Raising a lower bound a few Pauli strings at a time: 10 electrons in 10 orbitals of the molecule NB=C=[SiH2]

The molecule CH₄BNSi (SMILES NB=C=[SiH2]). It lies in the yz plane. Bond lengths in Å: N–B 1.38; B–C 1.36; C–Si 1.73; Si–H8 1.47. We keep 10 electrons in 10 localized RHF/6-31G* orbitals, and freeze the other 26. Filled in the mean field: 1 = σ(C–Si), 2 = σ(Si–H8), 3 = px(N), 4 = πy(B–C), 5 = πx(B–C–Si). Empty: 6 = πx*(C–Si), 7 = πx*(N–B), 8 = πy*(B–C), 9 = σ*(Si–H8), 10 = σ*(C–Si).

We keep only the states in which each of the orbital pairs (1, 10), (2, 9), (3, 7), (4, 8) and (5, 6) holds one up and one down electron. Each electron is then a qubit, which is 0 in the first orbital of its pair and 1 in the second. Qubits 1, 2, 3, 4 and 5 are the pairs' up electrons, and 6, 7, 8, 9 and 10 their down electrons. Leaving out states can only raise the energy, so a lower bound for these qubits is not one for the whole active space. In Pauli strings, with rounded coefficients in millihartree and without its constant or any very small terms, H is defined as the average of this sum and its image under the exchange of qubits 1 ↔ 6, 2 ↔ 7, 3 ↔ 8, 4 ↔ 9 and 5 ↔ 10:
−6 X1 − 799 Z1 + 5 X2 − 659 Z2 − 112 X3 − 591 Z3 + 27 X4 − 359 Z4 + 7 X5 − 227 Z5 − 6 X1X2 − 14 X1Z2 + 2 Y1Y2 + 12 Z1X2 − 7 Z1Z2 − 12 X1X3 − 26 X1Z3 − 2 Z1X3 − 4 Z1Z3 − 53 X1X4 + 10 X1Z4 + 4 Y1Y4 − 2 Z1X4 + 99 X1X5 + 26 X1Z5 − 16 Y1Y5 + 14 Z1X5 − 6 Z1Z5 + 109 X1X6 + 21 X1Z6 + 17 Z1Z6 − 14 X1X7 − 9 X1Z7 + 3 Z1X7 − 8 Z1Z7 − 13 X1X8 − 32 X1Z8 − 4 Z1X8 − 8 Z1Z8 − 80 X1X9 + 5 X1Z9 − 17 Z1X9 + 5 Z1Z9 − 4 X2X3 − 7 X2Z3 + 2 Z2X3 + 5 Z2Z3 − 16 X2X4 + 4 X2Z4 + 3 Z2X4 + 2 X2X5 + 3 X2Z5 − 14 Z2X5 − 5 Z2Z5 + 116 X2X7 − 11 X2Z7 + 15 Z2Z7 − 4 X2X8 − 7 X2Z8 + 3 Z2X8 + 5 Z2Z8 − 14 X2X9 + 5 X2Z9 + 10 Z2X9 − 3 Z2Z9 + 2 X3X4 − 5 X3Z4 + 18 Z3X4 − 11 Z3Z4 − 21 X3X5 + 2 X3Z5 + 4 Y3Y5 − 27 Z3X5 + 66 X3X8 + 126 X3Z8 + 73 Z3Z8 − 4 X3X9 − 2 X3Z9 + 12 Z3X9 − 7 Z3Z9 − 41 X4X5 + 8 X4Z5 + 3 Z4X5 − 5 Z4Z5 + 101 X4X9 − 66 X4Z9 + 18 Z4Z9 + 151 X1X10 + 24 X1Z10 + 24 Z1X10 + 15 Z1Z10 − 15 X2X10 − 8 X2Z10 − 15 Z2X10 − 6 Z2Z10 − 20 X3X10 − 8 X3Z10 − 44 Z3X10 − 11 Z3Z10 − 52 X4X10 + 7 X4Z10 + 7 Z4X10 − 3 Z4Z10 + 96 X5X10 + 44 X5Z10 + 12 Z5Z10

E₀ is the lowest eigenvalue of this H. Its energy is linear in the moments, the expectation values of Pauli strings. As H is real, we can take the state to be real, so that strings with an odd number of Y's have moment zero. We also average the state over the exchange, so that a string and its image have the same moment. Minimizing ⟨H⟩ over all values of the moments that meet a chosen set of necessary conditions is a semidefinite program, and gives a lower bound (the moment or sum-of-squares hierarchy, or bootstrap).

The conditions that we impose are:
- Box bounds: every moment is within ±1.
- The square O†O has ⟨O†O⟩ ≥ 0 for every real combination O of the operators in a chosen basis, so that their moment matrix ⟨A†B⟩ is positive semidefinite. The basis can hold 1 and any string on one or two qubits, times i if it has an odd number of Y's. Products follow from X² = Y² = Z² = 1, XY = iZ, YZ = iX and ZX = iY. A moment enters the program when it first appears in H or in a condition, so a larger basis can bring new unknowns. So we test a candidate on the known part of its matrix, leaving out the operators whose products with it are new moments.

This H is small enough to diagonalize, so we do that first. To make a trial state, we take the main kets of the exact lowest state, and optimize and round their amplitudes. This trial state, which we don't normalize, gives an upper bound. Its kets give the qubits in order, with Z = 1 on 0 and Z = −1 on 1.
ψ = 100|0000000000⟩ − 17|0000100001⟩ − 13|0001000010⟩ − 8|0100001000⟩ − 6|1000010000⟩ − 6|0000110000⟩ − 6|1000000001⟩ − 5|0010000100⟩ − 3|1000100000⟩ + 3|0001010000⟩ + 3|1000000010⟩ + 3|0000100010⟩ + 3|0001000001⟩ − 3|0000010001⟩ + 2|0001000000⟩ − 2|0000100000⟩ + 2|0000000010⟩ − 2|0000000001⟩ + 2|1000110001⟩ + 2|0001100011⟩ − |0010000000⟩ + |1001000000⟩ + |0010100000⟩ − |0000000100⟩ + |0000010010⟩ + |1001010010⟩ + |0001110010⟩ + |0101001010⟩ + |0100101001⟩ + |0000000101⟩ + |0010100101⟩ + |1001000011⟩
Its energy is U ≈ −2618.290, and its correlation energy, counted from its first ket, is 64. By the gap we mean U minus the lower bound, and by a gain or loss a rise or fall of the lower bound. We also use E₀ to judge our progress and decide when to stop.

We start with these operators in the basis:
Basis: 1, Z1, Z2, X3, Z3, Z4, Z5, Z6, Z7, X8, Z8, Z9, Z10, X1X4, X1X5, X1X6, X1Z8, X1X9, X1X10, X2X7, Z3X6, X3X8, X3Z8, Z3X8, Z3Z8, Z3X10, X4X5, X4X6, X4X9, X4Z9, Z4X9, X4X10, X5X6, X5Z8, X5X9, X5X10, X5Z10, Z5X10, X6X9, X6X10, X9X10
The bound is then −3036.

At each step we look for single operators or small groups that would rule out the current minimizer, and shortlist them, mainly by cheap estimates that use ψ. We try each candidate by solving again, and keep the one that raises the bound most per operator. Those that we show or work through are picked afterwards: the winner, and a sample that favours large gains and violations. Choices are made before rounding, and ties or very near ties are broken arbitrarily. Gains, losses and computed bounds follow from the rounded gaps, so a very small gain or loss shows as zero. Moments, matrix entries, weights and other diagnostics are each rounded from unrounded values, so they can disagree in the last digits, or show as zero when small. Numbers are computed in floating point unless they are called proved. Proved bounds are rounded outwards, and the windows between them come from the printed numbers, as do percentages. By the minimizer we mean the optimal moments, taken near their analytic centre if they aren't unique.

In tables, O combines the new operators, and perhaps some already in the basis, so that its square has a negative average at the minimizer.

Steps 1 to 5, showing only what we keep:
step | gap | add | O | ⟨O†O⟩ | in ψ | gain
1 | 418 | X5 | Z1 + X5 − Z7 | −2.9 | 1.1 | 102
2 | 316 | X7 | X7 + 0.9 Z1 − 0.8 Z2 + 0.6 X2X7 | −3.5 | 1.2 | 68
3 | 247.8 | X1 | X1 + Z6 − Z7 | −2.9 | 1.1 | 75.9
4 | 171.9 | X4 | X4 − 0.9 Z6 + 0.8 Z2 − 0.5 X7 | −3.3 | 1.3 | 56.8
5 | 115.1 | iZ2Y7 | X7 + 0.8 iZ2Y7 − 0.5 X5 − 0.4 X1 | −0.61 | 0.44 | 26.3

The dual solution is a certificate: it writes ⟨H⟩ as the bound plus nonnegative terms, such as weighted squares. A term's slack is its value in ψ, so the slacks add up to the gap and show where the bound, or ψ, falls short. In a tight certificate, an operator's square can therefore have a large weight only if the operator nearly annihilates ψ. A certificate's split into squares isn't unique, so squares that we quote in different places can come from different splits.

Step 6. The gap is 88.8. We try 31 candidates, and show 9.
(a) The minimizer has ⟨X1X2⟩ = 1 (0.00 in ψ; coefficient −6 in ⟨H⟩, counting every term with this moment) and ⟨X1X2X6X7⟩ = −0.52. For O = X1X7 − 0.8 X1X6 − 0.8 X2X7,
⟨O†O⟩ = 2.28 − 3.2⟨X1X2⟩ + 1.28⟨X1X2X6X7⟩ = 2.28 − 3.20 − 0.67 = −1.59, against 2.3 in ψ.
Adding X1X7 would bring in 31 new moments, and constrain ⟨X2X4⟩, ⟨X1X2⟩ and ⟨X2X5⟩, whose box-bound terms have slack 16 + 6 + 2 = 24. It gains 9.0.
(b) The minimizer has ⟨Y1Y5⟩ = 1 (0.08 in ψ; coefficient −16 in ⟨H⟩), ⟨Z1⟩ = 0.98, ⟨Z4Z5⟩ = 0.96 and ⟨X1Z4X5⟩ = 0.02. For O = Z10 + iY6X10 − 0.6 Z9 + 0.6 X6X10,
⟨O†O⟩ = 2.72 − 2⟨Y1Y5⟩ − 1.2⟨Z4Z5⟩ − 1.2⟨Z1⟩ − 0.72⟨X1Z4X5⟩ = 2.72 − 2.00 − 1.15 − 1.18 − 0.01 = −1.62, against 0.32 in ψ.
Adding iY6X10 would bring in the new moments ⟨Y1Y5X10⟩ and ⟨Y1Y2X5Z7⟩, and constrain ⟨Y1Y5⟩, whose box-bound term has slack 15. It gains 20.2.
Gains from other candidates: iX1Y5 → 18.6; X1Z5 and Z1X5 → 21.2; Y1Y6 and Y1Y10 → 15.7; X2X4 → 18.2; X2X6 → 9.3; iY5Z8 → 10.3; iX6Y10 → 18.9.
We keep iY6X10. To see why iY6X10 and X6X10 go together, note that iY6X10|0000000000⟩ = −X6X10|0000000000⟩. So this ket of ψ is annihilated by iY6X10 + X6X10. Its square averages to 0.036 in ψ, against 1.0 for iY6X10 alone. The new certificate has iY6X10 in the square of X6X10 + 0.99 iY6X10 + 0.17 Z6 − 0.17 Z3 + …, with weight 163.

Step 7. The gap is 68.6. We try 29 candidates, and show 11.
Terms with most slack, taking at most one from each block: 16(1 − ⟨X2X4⟩) has 16; the square of X3 + 0.87 X8 − 0.73 X5 − 0.7 X3Z8 + … with weight 35 has 16; 6.0(1 − ⟨X1X2⟩) has 6.
(a) The minimizer has ⟨X2X4⟩ = 1 (0.00 in ψ; coefficient −16 in ⟨H⟩) and ⟨Z2⟩ = 0.98. For O = Z2Z4 − 0.7 Z4 + 0.7 Y2Y4,
⟨O†O⟩ = 1.98 − 1.4⟨Z2⟩ − 1.4⟨X2X4⟩ = 1.98 − 1.37 − 1.40 = −0.79, against 0.60 in ψ.
Adding Y2Y4 and Z2Z4 would bring in 68 new moments, and constrain ⟨X2X4⟩, whose box-bound term has slack 16. They gain 14.1, and separately they gain 0.0 and 0.0.
(b) The minimizer has ⟨X1X2⟩ = 1 (0.00 in ψ; coefficient −6 in ⟨H⟩), ⟨X2X5⟩ = −1 (0.00 in ψ; coefficient 2 in ⟨H⟩), ⟨X1X4⟩ = 0.00, ⟨X1X5⟩ = −0.02 and ⟨X4X5⟩ = 0.00. For O = X2 − 0.6 X1 − 0.6 X4 + 0.6 X5,
⟨O†O⟩ = 2.08 − 1.2⟨X1X2⟩ − 1.2⟨X2X4⟩ + 1.2⟨X2X5⟩ + 0.72⟨X1X4⟩ − 0.72⟨X1X5⟩ − 0.72⟨X4X5⟩ = 2.08 (diagonal) − 3.59 (cross terms) = −1.51, against 2.1 in ψ.
Adding X2 would bring in the new moment ⟨Y2Y7⟩, and constrain ⟨X2X4⟩, ⟨X1X2⟩ and ⟨X2X5⟩, whose box-bound terms have slack 16 + 6 + 2 = 24. It gains 18.9.
Gains from other candidates: X9 → 15.5; iX1Y4, iY1X4 and iX2Y4 → 27.3; iX1Y5 → 1.5; X2X4 → 18.1; iX2Y4 → 15.0; iY2X4 → 14.2; iY6X7 → 8.7; iX6Y10 → 1.5; X7X9 → 18.3.
We keep X2.

Step 8. The gap is 49.7. We try 34 candidates, and show 12.
(a) The minimizer has ⟨Y1Y4⟩ = −1 (−0.03 in ψ; coefficient 4 in ⟨H⟩), ⟨X1X4⟩ = 0.00 and ⟨Z1Z4⟩ = 0.94. For O = iY1Z4 + 0.7 X1 + 0.7 X4,
⟨O†O⟩ = 1.98 − 1.4⟨Z1Z4⟩ + 1.4⟨Y1Y4⟩ + 0.98⟨X1X4⟩ = 1.98 − 1.32 − 1.40 + 0.00 = −0.74, against 0.61 in ψ.
Adding iY1Z4 would bring in 11 new moments. It gains 10.1.
(b) The minimizer has ⟨Z1Z8⟩ = 0.97, ⟨Z4Z9⟩ = 0.99 and ⟨X1X4Z8Z9⟩ = 0.01. For O = iY1 + iY4 + 0.6 X1Z8 + 0.6 X4Z9,
⟨O†O⟩ = 2.72 + 2⟨Y1Y4⟩ − 1.2⟨Z1Z8⟩ − 1.2⟨Z4Z9⟩ + 0.72⟨X1X4Z8Z9⟩ = 2.72 − 2.00 − 1.16 − 1.19 + 0.01 = −1.62, against 0.31 in ψ.
Adding iY1 and iY4 would bring in 4 new moments. They gain 22.5, and separately they gain 9.7 and 10.4.
Gains from other candidates: iY1 → 9.7; iY4 → 10.4; X9 → 4.2; X9, iY6Z7 and iY6Z9 → 10.6; iX1Y4 → 5.5; iZ1Y4 → 11.2; iY1Z6 → 8.2; X2X4 → 4.6; iX6Y9 → 5.5; iY6X9 → 5.5.
We keep iY1 and iY4. Note that iY1|0000000000⟩ = −X1|0000000000⟩. So this ket of ψ is annihilated by iY1 + X1. Its square averages to 0.036 in ψ, against 1.0 for iY1 alone. The new certificate has iY1 in the square of iY1 − 0.91 X3 + 0.83 X1 − 0.93 + …, with weight 38.

Step 9. The gap is 27.24. We try 29 candidates, and show 9.
Terms with most slack: the square of X3 − 0.76 X3Z8 + 0.7 X8 + 0.67 Z3 + … with weight 45 has 11; 4.0(1 + ⟨Y3Y5⟩) has 3.9.
(a) The minimizer has ⟨Y3Y5⟩ = −1 (−0.02 in ψ; coefficient 4 in ⟨H⟩) and ⟨Z5Z10⟩ = 0.98. For O = Z10 − 0.7 Z5 − 0.7 iY8X10,
⟨O†O⟩ = 1.98 − 1.4⟨Z5Z10⟩ + 1.4⟨Y3Y5⟩ = 1.98 − 1.37 − 1.40 = −0.79, against 0.59 in ψ.
Adding iY8X10 would bring in 5 new moments. It gains 11.01.
(b) For O = Z5 − 0.7 Z10 − 0.7 iY3X5,
⟨O†O⟩ = 1.98 − 1.4⟨Z5Z10⟩ + 1.4⟨Y3Y5⟩ = 1.98 − 1.37 − 1.40 = −0.79, against 0.59 in ψ.
Adding iY3X5 would bring in 5 new moments. It gains 10.92.
Gains from other candidates: iX1Y4 → 0.84; X3X5 → 7.73; iX3Y5 → 10.01; Y3Y8 and Y5Y8 → 3.81; Y6Y7 → 1.96; iY6Z7 → 1.98; iX8Y10 → 10.01.
We keep iY8X10.

Step 10. The gap is 16.23. We try 30 candidates, and show 8.
Terms with most slack: the square of X5 + 0.97 iY1 − 0.77 X5Z8 + 0.59 X1 + … with weight 36 has 4.2; 2.0(1 + ⟨Y1Y2⟩) has 2.0.
(a) The minimizer has ⟨Y1Y2⟩ = −1 (0.00 in ψ; coefficient 2 in ⟨H⟩) and ⟨Z1⟩ = 0.98. For O = iY1 + 0.7 X1 + 0.7 iY2,
⟨O†O⟩ = 1.98 − 1.4⟨Z1⟩ + 1.4⟨Y1Y2⟩ = 1.98 − 1.37 − 1.40 = −0.79, against 0.61 in ψ.
Adding iY2 would bring in the new moments ⟨Y2Y4⟩, ⟨Y1X5Y7⟩ and ⟨Y2Y8X10⟩. It gains 3.96.
(b) The minimizer has ⟨Z1Z3Z8⟩ = 0.98. For O = Z1 − 0.7 iX1Y2 − 0.7 Z3Z8,
⟨O†O⟩ = 1.98 + 1.4⟨Y1Y2⟩ − 1.4⟨Z1Z3Z8⟩ = 1.98 − 1.40 − 1.37 = −0.79, against 0.61 in ψ.
Adding iX1Y2 would bring in 4 new moments. It gains 2.03.
Gains from other candidates: iY1X2 → 2.02; iZ1Y2 → 2.28; iZ2Y5 → 2.08; iY5Z8 → 2.09; iY6Z7 → 1.99; iX8Y10 → 0.43.
We keep iY2. Note that iY2|0000000000⟩ = −X2|0000000000⟩. So this ket of ψ is annihilated by iY2 + X2. Its square averages to 0.025 in ψ, against 1.0 for iY2 alone. The new certificate has iY2 in the square of X2 + 0.98 iY2 + 0.19 X7 + 0.05 Z1 + …, with weight 269.

Step 11. The gap is 12.27. We try 29 candidates, and show 7.
(a) The minimizer has ⟨X2X5X7⟩ = 0.58 (0.00 in ψ; coefficient 0 in ⟨H⟩), ⟨X2X5X7Z10⟩ = 0.75 (0.00 in ψ; coefficient 0 in ⟨H⟩), ⟨Z3Z10⟩ = 0.94 and ⟨Z3X5X10⟩ = −0.28. For O = X5 + 0.9 iY5Z8 − 0.8 X2X7 + 0.7 Z5X10,
⟨O†O⟩ = 2.94 − 1.8⟨Z3Z10⟩ − 1.6⟨X2X5X7⟩ + 1.26⟨Z3X5X10⟩ − 1.12⟨X2X5X7Z10⟩ = 2.94 − 1.69 − 0.93 − 0.35 − 0.84 = −0.87, against 0.86 in ψ.
Adding iY5Z8 would bring in 12 new moments. It gains 2.13.
(b) The minimizer has ⟨X3X4Z8X9⟩ = 0.48 (0.00 in ψ; coefficient 0 in ⟨H⟩) and ⟨Z3Z8⟩ = 0.99. For O = X3Z8 + 0.9 iY3 − 0.4 X4X9,
⟨O†O⟩ = 1.97 − 1.8⟨Z3Z8⟩ − 0.8⟨X3X4Z8X9⟩ = 1.97 − 1.78 − 0.38 = −0.19, against 0.17 in ψ.
Adding iY3 would bring in 5 new moments. It gains 4.05.
Gains from other candidates: iY5 → 3.36; iY2X7 → 2.09; Z2X7 and iY2X10 → 1.48; X7X10 → 1.34; iZ8Y10 → 1.97.
We keep iY3. Note that iY3|0000000000⟩ = −X3|0000000000⟩. So this ket of ψ is annihilated by iY3 + X3. Its square averages to 0.010 in ψ, against 1.0 for iY3 alone. The new certificate has iY3 in the square of X3 + 0.93 iY3 − 0.05 Z3X10 − 0.17 + …, with weight 178, and its cross terms with iY3 supply −16 of the coefficient −20 of ⟨X3X10⟩ in ⟨H⟩.

Step 12. The gap is 8.22. We try 29 candidates, and show 8.
Terms with most slack: the square of X3 + 0.96 iY3 + 0.75 Z7 − 1.1 + … with weight 17 has 2.8.
The off-diagonal moments that lower the minimizer's energy most, relative to ψ, are ⟨X2X7⟩ = −0.19 (−0.15 in ψ; coefficient 116 in ⟨H⟩), ⟨X3Z8⟩ = −0.040 (−0.020 in ψ; coefficient 126 in ⟨H⟩) and ⟨X3X8⟩ = −0.131 (−0.096 in ψ; coefficient 66 in ⟨H⟩).
add | O | ⟨O†O⟩ | in ψ | gain
iY5 | X5 + 0.9 iY5 − 0.8 X2X7 + 0.7 Z5X10 | −0.87 | 0.85 | 2.44
X9, iZ8Y9 | X9 + 0.8 X4 + 0.8 iZ8Y9 − 0.7 X4Z9 | −0.14 | 0.039 | 0.81
Z2X5 | X5Z10 − 0.8 Z2X5 − 0.6 X2X7 | −0.33 | 0.52 | 2.02
iX2Y7 | X2X7 + 0.7 iX2Y7 − 0.5 Z5X10 − 0.4 X5 | −0.64 | 0.51 | 2.26
iY2X7 | X2X7 + 0.7 iY2X7 − 0.5 Z5X10 − 0.4 X5 | −0.64 | 0.51 | 2.27
Z2X10 | Z5X10 − 0.8 Z2X10 − 0.6 X2X7 | −0.33 | 0.52 | 1.97
iZ3Y5 | X5 + 0.9 iZ3Y5 − 0.8 X2X7 + 0.6 Z5X10 | −0.78 | 0.79 | 1.82
X5X7 | X2 + 0.9 iY2 − 0.5 X5X7 | −0.29 | 0.28 | 1.53
We keep iY5. Note that iY5|0000000000⟩ = −X5|0000000000⟩. So this ket of ψ is annihilated by iY5 + X5. Its square averages to 0.13 in ψ, against 1.0 for iY5 alone. The new certificate has iY5 in the square of iY5 + 0.68 X5 − 0.61 iY1 + 0.29 Z5X10 + …, with weight 50, and its cross terms with iY5 supply 28 of the coefficient 96 of ⟨X5X10⟩ in ⟨H⟩.

Step 13. The gap is 5.78. We try 29 candidates, and show 7.
(a) The minimizer has ⟨X3X4X8X9⟩ = 0.70 (0.01 in ψ; coefficient 0 in ⟨H⟩) and ⟨Z4⟩ = 0.96. For O = X4X9 + 0.8 iX4Y9 − 0.6 X3X8,
⟨O†O⟩ = 2 − 1.6⟨Z4⟩ − 1.2⟨X3X4X8X9⟩ = 2.00 − 1.54 − 0.84 = −0.38, against 0.44 in ψ.
Adding iX4Y9 would bring in 7 new moments. It gains 1.02.
(b) The minimizer has ⟨X4X5X9X10⟩ = 0.64 (0.08 in ψ; coefficient 0 in ⟨H⟩) and ⟨X3X5X8X10⟩ = 0.10. For O = X4X9 + 0.7 iY4X9 − 0.5 X3X8 − 0.4 X5X10,
⟨O†O⟩ = 1.9 − 1.4⟨Z4⟩ − ⟨X3X4X8X9⟩ − 0.8⟨X4X5X9X10⟩ + 0.4⟨X3X5X8X10⟩ = 1.90 − 1.34 − 0.70 − 0.51 + 0.04 = −0.61, against 0.49 in ψ.
Adding iY4X9 would bring in 7 new moments. It gains 1.03.
Gains from other candidates: X3Z4 → 0.29; iX3Y8 → 0.46; iY3X8 → 0.45; Z4X10 → 0.43; Z8X9 → 0.55.
We keep iY4X9. The new certificate has iY4X9 in the square of X4X9 + 0.99 iY4X9 + 0.17 Z4 + 0.19 + …, with weight 66, and its cross terms with iY4X9 supply 22 of the coefficient 101 of ⟨X4X9⟩ in ⟨H⟩.

Step 14. The gap is 4.75. We try 29 candidates, and show 10.
(a) The minimizer has ⟨X1Z8X10⟩ = −0.071 (−0.103 in ψ; coefficient 0 in ⟨H⟩), ⟨X1Z3X10⟩ = −0.090 (−0.103 in ψ; coefficient 0 in ⟨H⟩), ⟨Z3⟩ = 0.991, ⟨X1X10⟩ = −0.102 and ⟨X1Z3Z8X10⟩ = −0.110. For O = X5 + X6 − Z3X6 − X5Z8,
⟨O†O⟩ = 4 + 2⟨X1X10⟩ − 2⟨X1Z8X10⟩ − 4⟨Z3⟩ − 2⟨X1Z3X10⟩ + 2⟨X1Z3Z8X10⟩ = 4.000 − 0.204 + 0.142 − 3.964 + 0.180 − 0.220 = −0.066, against 0.021 in ψ.
Adding X6 gains 0.57.
(b) The minimizer has ⟨X2X5X7X10⟩ = 0.58 (0.04 in ψ; coefficient 0 in ⟨H⟩) and ⟨Z2⟩ = 0.98. For O = X2X7 + 0.9 iX2Y7 − 0.5 X5X10,
⟨O†O⟩ = 2.06 − 1.8⟨Z2⟩ − ⟨X2X5X7X10⟩ = 2.06 − 1.76 − 0.58 = −0.28, against 0.24 in ψ.
Adding iX2Y7 would bring in 7 new moments. It gains 0.63.
Gains from other candidates: iY2X7 → 0.63; iY3X8 → 0.20; X3X10 and iY3X10 → 0.16; iY4X6 → 0.19; X5Z7 → 0.22; Z5X7 → 0.14; iX5Y10 → 0.30; Z8X9 → 0.15.
We keep iX2Y7. The new certificate has iX2Y7 in the square of iX2Y7 + 0.85 X2X7 + 0.78 X2 + 0.64 Z7 + …, with weight 18, and its cross terms with iX2Y7 supply 24 of the coefficient 116 of ⟨X2X7⟩ in ⟨H⟩.

Step 15. The gap is 4.12. We try 29 candidates, and show 6.
Off the diagonal, the energy is lowered most by ⟨X2X7⟩ = −0.171 (−0.154 in ψ; coefficient 116 in ⟨H⟩), ⟨X3Z8⟩ = −0.034 (−0.020 in ψ; coefficient 126 in ⟨H⟩), ⟨X3X8⟩ = −0.118 (−0.096 in ψ; coefficient 66 in ⟨H⟩) and ⟨X2X10⟩ = 0.04 (0.00 in ψ; coefficient −15 in ⟨H⟩).
add | O | ⟨O†O⟩ | in ψ | gain
X6 | iY4 − 0.9 X6 + 0.9 Z3X6 + 0.8 X4Z9 + 0.3 X4 | −0.049 | 0.037 | 0.50
iY8 | X4 − iY8 − Z3X8 − X4Z9 + 0.2 Z4X9 | −0.051 | 0.014 | 0.09
X9 | iY3 − X9 + X3Z8 + Z4X9 − 0.2 X4Z9 | −0.051 | 0.014 | 0.15
X10 | X10 − X1Z8 − Z3X10 + 0.95 X1 + 0.1 X5X9 | −0.031 | 0.033 | 0.26
iY1X9 | X1X9 + 0.9 iY1X9 + 0.4 X3X8 | −0.16 | 0.20 | 0.45
iY3X8 | X3X8 + 0.8 iY3X8 + 0.4 X1X9 + 0.4 X4X6 | −0.35 | 0.37 | 0.19
We keep X6.

Step 16. The gap is 3.62. We try 29 candidates, and show 9.
Terms with most slack: the square of X2 + 0.98 iY2 + 0.42 iY3 + 0.37 X3 + … with weight 197 has 0.9.
add | O | ⟨O†O⟩ | in ψ | gain
iY8 | iY8 + Z3X8 − 0.9 X4 + 0.9 X4Z9 − 0.2 Z4X9 | −0.038 | 0.010 | 0.09
X10 | iY4 − X10 + X4Z9 + 0.9 Z3X10 | −0.037 | 0.026 | 0.29
iY1X9 | X1X9 + iY1X9 − 0.9 X6 + 0.9 Z3X6 + 0.2 X3X8 | −0.032 | 0.083 | 0.27
iX3Y4, Y3Y4 | iY4X9 − 0.9 iX3Y4 + 0.9 Y3Y4 + 0.9 X4X9 + 0.2 Z4 | −0.022 | 0.025 | 0.04
iY3X8 | X3X8 + 0.9 iY3X8 + 0.2 X4X10 + 0.2 X5X9 | −0.10 | 0.10 | 0.08
Z3X9 | X5 − Z4X9 − X5Z8 + 0.9 Z3X9 + 0.2 X4Z9 | −0.10 | 0.035 | 0.12
iY4X10 | X4X10 + 0.9 iY4X10 + 0.6 X5 − 0.6 X5Z8 + 0.2 X3X8 + 0.2 X9X10 | −0.089 | 0.059 | 0.22
iY5X10 | X6 − Z3X6 − 0.9 X5X10 − 0.9 iY5X10 − 0.3 Z10 | −0.053 | 0.029 | 0.11
iY9X10 | X5 − X5Z8 + X9X10 + 0.9 iY9X10 + 0.3 X4X10 | −0.071 | 0.027 | 0.28
We keep X10.

Step 17. The gap is 3.33. We try 30 candidates, and show 9.
add | O | ⟨O†O⟩ | in ψ | gain
X9 | iY3 − X9 + X3Z8 + Z4X9 − 0.2 X4 − 0.1 X3X8 | −0.033 | 0.022 | 0.36
iX1Y10 | X5 − X5Z8 − 0.9 X1X10 − 0.8 iX1Y10 − 0.3 X1X5 | −0.059 | 0.035 | 0.07
Z3X5 | Z3X5 − X5Z8 + 0.8 X6X10 + 0.8 iY6X10 | −0.076 | 0.025 | 0.05
iX3Y8 | X4 + X3X8 − X4Z9 + 0.9 iX3Y8 + 0.2 Z4X9 | −0.11 | 0.031 | 0.08
X3X10, iY3X10 | X3X10 + iY3X10 + 0.7 iY5 + 0.7 X5Z10 − 0.1 iY8X10 | −0.051 | 0.024 | 0.09
iY5X6 | X10 − Z3X10 − 0.9 X5X6 − 0.8 iY5X6 + 0.3 iY6X10 | −0.060 | 0.033 | 0.07
X5X8, iX5Y8 | X3 + iY3 − 0.6 X5X8 − 0.6 iX5Y8 + 0.1 Z3X8 + 0.05 iY5 | −0.0071 | 0.0050 | 0.07
iY5X10 | X1 − X1Z8 − 0.9 X5X10 − 0.9 iY5X10 − 0.3 Z5 | −0.068 | 0.037 | 0.17
iY9X10 | X9X10 + iY9X10 + 0.9 X5 − 0.9 X5Z8 + 0.3 X4X10 | −0.041 | 0.022 | 0.27
We keep X9.

With 18 operators added, the bound is −2621.258 and the gap is 2.968. We stop here, because little is left to gain in this way.

To see which of the first 16 choices still matter, we take each out of the final basis in turn:
operators | gain when added | loss if removed now
X5 | 102 | 0.44
X7 | 68 | 0.42
X1 | 75.9 | 0.84
X4 | 56.8 | 0.53
iZ2Y7 | 26.3 | 0.006
iY6X10 | 20.2 | 0.33
X2 | 18.9 | 1.17
iY1, iY4 | 22.5 | 10.77
iY8X10 | 11.01 | 0.03
iY2 | 3.96 | 2.51
iY3 | 4.05 | 1.75
iY5 | 2.44 | 0.71
iY4X9 | 1.03 | 0.72
iX2Y7 | 0.63 | 0.55
X6 | 0.50 | 0.76
X10 | 0.29 | 0.45

A cheaper search takes the candidate with the highest score per operator at each step, without trying the others. Let −v be the lowest eigenvalue that the candidate's block would have at the minimizer, and s the average in ψ of that eigenvector's square. From the same start, each score picks up to 13 operators, and stops sooner if it finds no candidate that fits. These are its picks, and the gap after each:
By the violation v: X2 → 352; X4 → 281.3; X5 → 189.9; X1 → 124.5; X7X9 → 91.5; iY6X9 → 85.0; iX6Y10 → 66.1; iY7X9 → 46.9; iY8X10 → 37.7; iY3 → 26.71; X7 → 24.22; iY2X7 → 20.47; iX3Y8 → 18.99.
By the relative violation v/(v + s): iX1Y4 → 407; Y4Y9 → 406; iY1X5 → 386; X10 → 285.9; Y5Y10 → 284.3; X6Z9 → 278.4; Y6Y9 → 276.0; Z1X6 → 236.3; Z6X9 → 233.5; Z2X6 → 197.6; Y4Y6 → 195.9; X6Z7 → 194.8; iY3 → 165.4.
By their product v²/(v + s): X2 → 352; X4 → 281.3; X5 → 189.9; X6 → 121.8; X1X7 → 91.3; iX1Y5 → 67.0; iX1Y4 → 55.1; iY3X5 → 45.8; iY1X2 → 43.7; X1X2 → 36.8; iY8 → 26.27; iY10 → 20.48; iX2Y3 → 19.30.
The search above left 5.78 after 13 operators.

The sum-of-squares certificate for the conditions that we chose, rounded to rational numbers and verified in exact arithmetic, proves E₀ ≥ −2621.259. These are some of its main squares:
weight | operator | slack
291 | X1 + 0.99 iY1 + 0.14 X10 + 0.14 X6 + … | 0.68
283 | X2 + 0.98 iY2 + 0.18 X7 − 0.03 X4 + … | 0.59
190 | iY3 + 0.87 X3 + 0.22 Z3Z8 − 0.21 Z3 + … | 0.33
116 | iY4 + 0.96 X4 − 0.32 Z4 + 0.29 + … | 0.28
86 | iY5 + 0.97 X5 + 0.27 Z5X10 + 0.15 Z5 + … | 0.36
44 | Z8 + 0.74 Z3 − 0.61 Z3Z8 − 1.18 + … | 0.10

With the trial state, we have proved −2621.259 ≤ E₀ ≤ −2618.289, a window of 2.970, or 4.6% of ψ's correlation energy. Our earlier diagonalization gave E₀ ≈ −2620.558, so the lower bound is off by 0.701 and the upper by 2.269.